Ground state of 23 particles with the Coulomb repulsion 1/r on a sphere under gravity

23 identical classical particles lie on the sphere ρ² + z² = 1, each with the energy U = 2(1 + z) (ρ is the distance from the z axis). Each of the 253 pairs adds v = 1/r, with r the straight-line distance. Enclose the lowest energy E₀ over all configurations.

Bounds are rounded outwards (lower ones down, upper ones up). Gaps come from the printed bounds, and shares of the gap are rounded so that they add up.

The tangent in r² at r = 1.45 gives v ≥ 1.0344 − 0.16401r² (rounded outwards). All points lie in a ball of squared radius 1, so Σ_pairs r² ≤ 529, while U ≥ 0, and E₀ ≥ 174.9.

The best of 600 numerical descents (point group C3), with its particles grouped by place on the meridian, and with distances and energies from the unrounded positions:
particles | ρ | z | azimuths φ (°) | nearest r | ΣU | Σv within
1 | 0 | 1 | – | 0.883 | 4.000 | 0
6 | 0.79 to 0.87 | 0.49 to 0.61 | 23 80 143 200 263 320 | 0.77 to 0.78 | 18.593 | 13.099
9 | 0.96 to 1 | −0.28 to −0.04 | 0 40 81 120 160 201 240 280 321 | 0.68 to 0.69 | 14.956 | 30.012
6 | 0.61 to 0.71 | −0.79 to −0.71 | 2 59 122 179 242 299 | 0.645 | 3.007 | 16.534
1 | 0 | −1 | – | 0.647 | 0 | 0
Pairs between rows add 6.364 (1 with 2), 5.902 (1 with 3), 3.208 (1 with 4), 0.500 (1 with 5), 42.473 (2 with 3), 22.111 (2 with 4), 3.410 (2 with 5), 47.460 (3 with 4), 7.019 (3 with 5), 8.563 (4 with 5). The total, verified and rounded up, gives E₀ ≤ 247.211.

Let K(x, x′) = Σ_m K_m(s, s′) cos m(φ − φ′), s being the place on the meridian. If each K_m is a positive semidefinite form in a few functions of s, then Σ_ij K, with i = j included, is a sum of squares. Subtracting it and sharing the one-body terms among the pairs gives E₀ ≥ 253 min [v − 2K(x, x′) + W(x) + W(x′)] with W = [U − K(x, x)]/22. With functions adapted to the trial configuration above, a semidefinite program picks K at sampled positions, and the minimum is then bounded rigorously on small cells that cover all positions. Its dual, the relaxed optimum, is a pair distribution that no configuration need have. The table gives its (uncertified) particle count and mean z in zones cut midway between the rows above. Gaps are relative to 23a|v′(a)| = 33.5, with a = 0.686 the median nearest distance.
functions for m = 0, 1, … | relaxed optimum | lower bound | gap | seconds
5 2 2 | 0.21 at 0.94, 3.82 at 0.69, 10.34 at −0.03, 8.42 at −0.77, 0.21 at −0.97 | 230.6 | 50% | 5.1
6 4 3 2 1 | 0.61 at 0.98, 6.44 at 0.5, 8.58 at −0.17, 6.76 at −0.75, 0.61 at −1 | 243.10 | 12% | 5.0
9 6 5 4 3 3 1 | 0.48 at 0.94, 5.41 at 0.6, 9.61 at −0.11, 6.38 at −0.71, 1.12 at −0.97 | 246.510 | 2.1% | 4.9
12 9 8 7 6 5 5 3 2 1 1 | 0.78 at 0.94, 5.88 at 0.56, 9.2 at −0.14, 6.39 at −0.74, 0.75 at −0.98 | 246.959 | 0.75% | 7.6
13 12 11 10 9 8 7 6 5 4 3 2 1 | 0.73 at 0.95, 6.02 at 0.55, 9.06 at −0.14, 6.4 at −0.73, 0.79 at −0.97 | 246.985 | 0.67% | 11

Of the best kernel's gap of 0.226 (with shares from unrounded values), 35% is the trial's Σ_ij K, led by m = 3 (23%), m = 0 (6%) and m = 6 (5%). Passing from sampled positions to whole cells loses 23%, and the rest is pairs above the minimum.

The number n of particles with z > cos(5π/32) ≈ 0.882 is 1 in the trial and 0.85 in the best kernel's relaxed optimum. Adding up the table's zones by their means would give 0.73, but the cut runs through a zone. Once n is fixed, pairs with two, one or no particles there can have separate minima. For n = 1 a new kernel gives 22 × 0.976336 + 231 × 0.976222 ≥ 246.986. One more kernel is made for n = 0 and one for n = 2 to 23 together (35 s in all), and each n takes the best bound from any kernel, the earlier ones included:
n | E, at least
0 | 246.988
1 | 246.986
2 | 246.991
3 | 247.012
4 | 247.033
5 | 247.054
6 | 247.075
7 | 247.095
8 | 247.115
9 | 247.135
10 | 247.155
11 | 247.174
12 | 247.193
13 to 23 | 247.212
Bounds above 247.211 rule out all but n = 0 to 12 for a ground state. In all, 246.986 ≤ E₀ ≤ 247.211, a gap of 0.67% against the tangent's 216%.